Stretching zero-point energy of FNS

Consider the 2 bonds of FNS, leaving out all other motion: 1 is N–F (1.448 Å, a = 2.32 Å⁻¹); 2 is N–S (1.539 Å, a = 2 Å⁻¹). With Δrᵢ a bond's extension and aᵢ its Morse parameter, let xᵢ = aᵢΔrᵢ ∈ ℝ, pᵢ = −i∂/∂xᵢ and yᵢ = 1 − exp(−xᵢ). Wilson's kinetic matrix and B3LYP/def2-TZVPP force constants, rounded and without couplings under 0.4%, give symmetric matrices g and f. In cm⁻¹, H = p·gp + y·fy, with

p·gp = 11.3p₁² + 6.92p₂² − 4.2p₁p₂,
y·fy = 11500y₁² + 46200y₂² + 15000y₁y₂.

Bound its lowest eigenvalue E. All claims are about this model, not about experiment.

Bounds, including any figure marked "at least" or "at most", are rounded outwards (lower ones down, upper ones up); within lower bounds, ε and d·η/2 are rounded up, and the bonds' energies down, while the full N is shrunk slightly. The percentages below come from the printed numbers.

Uncoupled, each bond would be a Morse oscillator with energy √(gᵢᵢfᵢᵢ) − gᵢᵢ/4, in all 357.661 + 563.694 = 921.355. Since |2gᵢⱼpᵢpⱼ| ≤ ε(gᵢᵢpᵢ² + gⱼⱼpⱼ²) for ε = |gᵢⱼ|/√(gᵢᵢgⱼⱼ), and likewise for f, paying for the cross terms leaves the shares (0.762, 0.762) of the gᵢᵢ and (0.674, 0.674) of the fᵢᵢ. So E ≥ 256.18 + 403.89 = 660.07, and with one quantum in bond 1 the next level is at least 1159.54.

Completing a square with any vector field F(x) gives p·gp ≥ div F − F·g⁻¹F. Take F = N(y − η) for a matrix N with diagonal d, so that div F = Σdᵢ(1 − yᵢ), and put η = f⁻¹d/2. What remains is a quadratic form, and

E ≥ tr N − d·η/2 whenever f − Nᵀg⁻¹N ⪰ 0.

For N = diag(325.5, 521.4) that matrix has the pivots 1560, 7.30, and E ≥ 846.9 − 2.89. The choice N = √(gf) makes the matrix vanish. Its trace is half the sum of the harmonic frequencies 681.2, 1099.3, which before their rounding is at least 890.27. It has d = (338.57, 551.71) and η = (0.0121, 0.00401), whose unrounded values give d·η/2 ≤ 3.16. A rounded version that passes the test exactly is N = [338.56, −13.78; 31.17, 551.7], which gives 887.10.

From above, take the product of exp(−bᵢ(1 − mᵢ)xᵢ + bᵢyᵢ), with b = (31.9, 81.71) and means ⟨y⟩ = m = (0.0131, 0.004). Its energy is 459.46 (kinetic) + 459.47 (variances) + 3.50 (m·fm). Ritz's method multiplies it by polynomials in y. Each distance below is to the best opposite bound, 887.2923 or 887.2968, relative to the anharmonic correction 3.16.

method | bound | distance | time
N diagonal | ≥ 844.01 | 1370% | 20 ms
N full (4 entries) | ≥ 887.11 | 5.9% | 3 ms
degree 0 (1 function) | ≤ 922.5 | 1110% | 10 ms
degree 2 (6 functions) | ≤ 888.9 | 51% | 10 ms
degree 4 (15 functions) | ≤ 887.381 | 2.8% | 20 ms
degree 6 (28 functions) | ≤ 887.3007 | 0.27% | 20 ms
degree 8 (45 functions) | ≤ 887.2968 | 0.14% | 20 ms

Temple's inequality, with the variance 1.211 at degree 8 and the next level's bound 1159.54, gives E ≥ 887.2923. That beats the full N. So 887.2923 ≤ E ≤ 887.2968 for FNS, and the uncoupled value is too high by at least 34.

Relative to the diagonal, bonds 1 and 2 are coupled by −0.237 in g and 0.325 in f, and their y's have correlation −0.273 in the Ritz state. Ignoring it costs at most 44 from below (N diagonal) and at most 36 from above (a product).

Gaps and ratios use the printed bounds unless stated. Intermediate decimals and uncertified values are each rounded from full precision. The final lower bound is from Temple's inequality. The rounded N that is printed proves less.